What does it cost to align the spins of Md³⁶⁺?

The mendelevium ion Md³⁶⁺ has 65 electrons and a fixed nucleus, with H = Σᵢ(−½∇ᵢ² − 101/rᵢ) + W (continuum, nonrelativistic, atomic units), where W sums 1/rᵢⱼ over 2080 pairs. Bound the lowest energy E(S) at total spin S = 1/2, 11/2, 21/2, 29/2, 39/2, 49/2, 55/2, 63/2 and 65/2, and compare it with the ground state's, E₀.

Bounds, including those on the percentage cost of full polarization, are rounded outwards (lower ones down, upper ones up). Gaps and percentages come from the printed numbers.

The Hartree–Fock determinant [Kr] 4d¹⁰ 4f¹⁴ 5s² 5p³ ⁴S° gives E₀ ≤ −31419. A multiplet of spin S or more has a component with 65/2 + S electrons up and 65/2 − S down, which fill levels separately. Without W, shell n holds n² of each at −5100.5/n²:

S | up, by shell | down, by shell | Σ 1/(2n²) | E(S) ≥
1/2 | 1 + 4 + 9 + 16 + 3 | 1 + 4 + 9 + 16 + 2 | 41/10 | −41825
11/2 | 1 + 4 + 9 + 16 + 8 | 1 + 4 + 9 + 13 | 3253/800 | −41480
21/2 | 1 + 4 + 9 + 16 + 13 | 1 + 4 + 9 + 8 | 401/100 | −40907
29/2 | 1 + 4 + 9 + 16 + 17 | 1 + 4 + 9 + 4 | 793/200 | −40447
39/2 | 1 + 4 + 9 + 16 + 22 | 1 + 4 + 8 | 874/225 | −39626
49/2 | 1 + 4 + 9 + 16 + 25 + 2 | 1 + 4 + 3 | 133/36 | −37688
55/2 | 1 + 4 + 9 + 16 + 25 + 5 | 1 + 4 | 257/72 | −36412
63/2 | 1 + 4 + 9 + 16 + 25 + 9 | 1 | 25/8 | −31879
65/2 | 1 + 4 + 9 + 16 + 25 + 10 | 0 | 95/36 | −26920

This already excludes S = 65/2 for the ground state. Smearing the 65 electrons to Gaussians of width s lowers their repulsion, and their difference from a screening charge (charges q shaped like exp(−r²/a²)) has a positive Coulomb energy. Dropping that square gives Onsager's inequality W ≥ Σᵢu(rᵢ) − D, with u(r) = maxₛ[Σq erf(r/√(a² + s²))/r − 1/(√(2π)s)] and D = ΣΣqq′/√(π(a² + a′²)). That leaves independent electrons, whose lowest levels we add up. In −½∇² − 101/r + u with no condition on the spin, (q, a) = (2.1, 0.016), (7.9, 0.048), (20.1, 0.13), (34.3, 0.3) gives D ≤ 9115.83 and, per electron, the lower bounds 1s² −4558.96, 2s² −848.13, 2p⁶ −826.48, 3s² −254.27, 3p⁶ −243.15, 3d¹⁰ −221.97, 4s² −98.49, 4p⁶ −93.07, 4d¹⁰ −82.77, 4f¹⁴ −68.34, 5s² −50.29, 5p³ −47.79, so E₀ ≥ −22744.01 − 9115.83 ≥ −31860.

Refitting the screening for each S, and taking a determinant of that spin, brackets each excitation energy:

S | determinant | E(S) ≤ | E(S) ≥ | E(S) − E₀
1/2 | [Kr] 4d¹⁰ 4f¹⁴ 5s² 5p³ | −31419 | −31860 | 0 to 441
11/2 | [Kr] 4d¹⁰ 4f¹¹ 5s 5p³ 5d⁴ | −31341 | −31774 | 0 to 519
21/2 | [Kr] 4d⁹ 4f⁷ 5s 5p³ 5d⁵ 5f⁴ | −31170 | −31589 | 0 to 690
29/2 | [Kr] 4d⁵ 4f⁷ 5s 5p³ 5d⁵ 5f⁷ 5g | −30971 | −31377 | 42 to 889
39/2 | [Ar] 3d⁹ 4s 4p³ 4d⁵ 4f⁷ 5s 5p³ 5d⁵ 5f⁷ 5g⁶ | −30501 | −30884 | 535 to 1359
49/2 | [Ne] 3s² 3p⁵ 3d⁵ 4s 4p³ 4d⁵ 4f⁷ 5s 5p³ 5d⁵ 5f⁷ 5g⁹ 6s 6p | −29416 | −29760 | 1659 to 2444
55/2 | [Ne] 3s 3p³ 3d⁵ 4s 4p³ 4d⁵ 4f⁷ 5s 5p³ 5d⁵ 5f⁷ 5g⁹ 6s 6p³ 6d | −28665 | −28981 | 2438 to 3195
63/2 | 1s² 2s 2p³ 3s 3p³ 3d⁵ 4s 4p³ 4d⁵ 4f⁷ 5s 5p³ 5d⁵ 5f⁷ 5g⁹ 6s 6p³ 6d⁵ | −25162 | −25408 | 6011 to 6698
65/2 | 1s 2s 2p³ 3s 3p³ 3d⁵ 4s 4p³ 4d⁵ 4f⁷ 5s 5p³ 5d⁵ 5f⁷ 5g⁹ 6s 6p³ 6d⁵ 6f | −20502 | −20708 | 10711 to 11358

Here are the certificates for four of these rows. For S = 21/2, (q, a) = (2.8, 0.018), (11.7, 0.062), (24.8, 0.17), (25.3, 0.41) and D ≤ 8556.44 (the unrounded sum of self-energies near 174, 881, 1443, 623 and cross terms near 573, 458, 195, 1809, 806, 1595). For S = 29/2, (q, a) = (2.5, 0.017), (9.7, 0.056), (23.9, 0.15), (28.5, 0.42) and D ≤ 8306.51 (the unrounded sum of self-energies near 147, 670, 1519, 772 and cross terms near 468, 447, 191, 1634, 736, 1723). For S = 55/2, (q, a) = (2.4, 0.017), (9.3, 0.055), (17.7, 0.17), (35, 0.45) and D ≤ 6815.16 (the unrounded sum of self-energies near 135, 627, 735, 1086 and cross terms near 437, 281, 210, 1040, 810, 1453). For S = 65/2, (q, a) = (2.7, 0.028), (9.7, 0.091), (23.5, 0.24), (28.8, 0.54) and D ≤ 5686.17 (the unrounded sum of self-energies near 104, 412, 918, 613 and cross terms near 310, 296, 162, 1002, 576, 1292). Lower bounds on the filled levels:

subshell | S = 21/2 | S = 29/2 | S = 55/2 | S = 65/2
1s | 1↑ 1↓ −4571.09 | 1↑ 1↓ −4577.81 | 1↑ 1↓ −4637.62 | 1↑ −4750.83
2s | 1↑ 1↓ −859.68 | 1↑ 1↓ −865.91 | 1↑ 1↓ −917.11 | 1↑ −975.19
2p | 3↑ 3↓ −838.15 | 3↑ 3↓ −844.57 | 3↑ 3↓ −897.73 | 3↑ −964.36
3s | 1↑ 1↓ −265.46 | 1↑ 1↓ −270.29 | 1↑ −303.33 | 1↑ −327.89
3p | 3↑ 3↓ −254.45 | 3↑ 3↓ −259.40 | 3↑ −294.12 | 3↑ −321.23
3d | 5↑ 5↓ −233.37 | 5↑ 5↓ −238.59 | 5↑ −277.42 | 5↑ −308.14
4s | 1↑ 1↓ −105.55 | 1↑ 1↓ −108.75 | 1↑ −124.03 | 1↑ −134.47
4p | 3↑ 3↓ −100.21 | 3↑ 3↓ −103.47 | 3↑ −119.32 | 3↑ −130.55
4d | 5↑ 4↓ −90.14 | 5↑ −93.55 | 5↑ −110.76 | 5↑ −122.89
4f | 7↑ −76.58 | 7↑ −80.24 | 7↑ −99.80 | 7↑ −111.90
5s | 1↑ −52.90 | 1↑ −54.12 | 1↑ −60.10 | 1↑ −64.64
5p | 3↑ −50.36 | 3↑ −51.58 | 3↑ −57.66 | 3↑ −62.44
5d | 5↑ −45.68 | 5↑ −46.90 | 5↑ −53.22 | 5↑ −58.16
5f | 4↑ −39.67 | 7↑ −40.88 | 7↑ −47.41 | 7↑ −52.06
5g | empty | 1↑ −34.71 | 9↑ −40.46 | 9↑ −44.41
6s | empty | empty | 1↑ −34.95 | 1↑ −36.72
6p | empty | empty | 3↑ −33.68 | 3↑ −35.52
6d | empty | empty | 1↑ −31.37 | 5↑ −33.22
6f | empty | empty | empty | 1↑ −30.04

So E(21/2) ≥ −23032.50 − 8556.44 ≥ −31589, E(29/2) ≥ −23069.72 − 8306.51 ≥ −31377, E(55/2) ≥ −22165.57 − 6815.16 ≥ −28981 and E(65/2) ≥ −15021.54 − 5686.17 ≥ −20708. As −31377 > −31419, every ground state of Md³⁶⁺ has S ≤ 27/2. S = 21/2 is not excluded: its determinant is 249 above the best one, but its gap is 419. Between neighbouring rows the bounds prove E(29/2) < E(39/2), E(39/2) < E(49/2), E(49/2) < E(55/2), E(55/2) < E(63/2) and E(63/2) < E(65/2).

Each gap, split by evaluating the steps in the determinant, against its exchange energy X (uncertified):

S | gap | smearing loss | dropped square | the rest | X | gap/X
1/2 | 441 | 192 | 246 | 3 | 457 | 0.96
11/2 | 433 | 189 | 241 | 3 | 453 | 0.96
21/2 | 419 | 182 | 234 | 3 | 446 | 0.94
29/2 | 406 | 175 | 227 | 4 | 444 | 0.91
39/2 | 383 | 164 | 215 | 4 | 441 | 0.87
49/2 | 344 | 145 | 196 | 3 | 423 | 0.81
55/2 | 316 | 132 | 181 | 3 | 417 | 0.76
63/2 | 246 | 99 | 144 | 3 | 385 | 0.64
65/2 | 206 | 76 | 128 | 2 | 360 | 0.57

From S = 1/2 to 65/2 the antiparallel pairs, which no Fermi hole keeps apart, go from 1056 to 0, and the smearing loss from 42% to 21% of X. Full polarization costs between 34.0% and 35.7% of the total binding energy.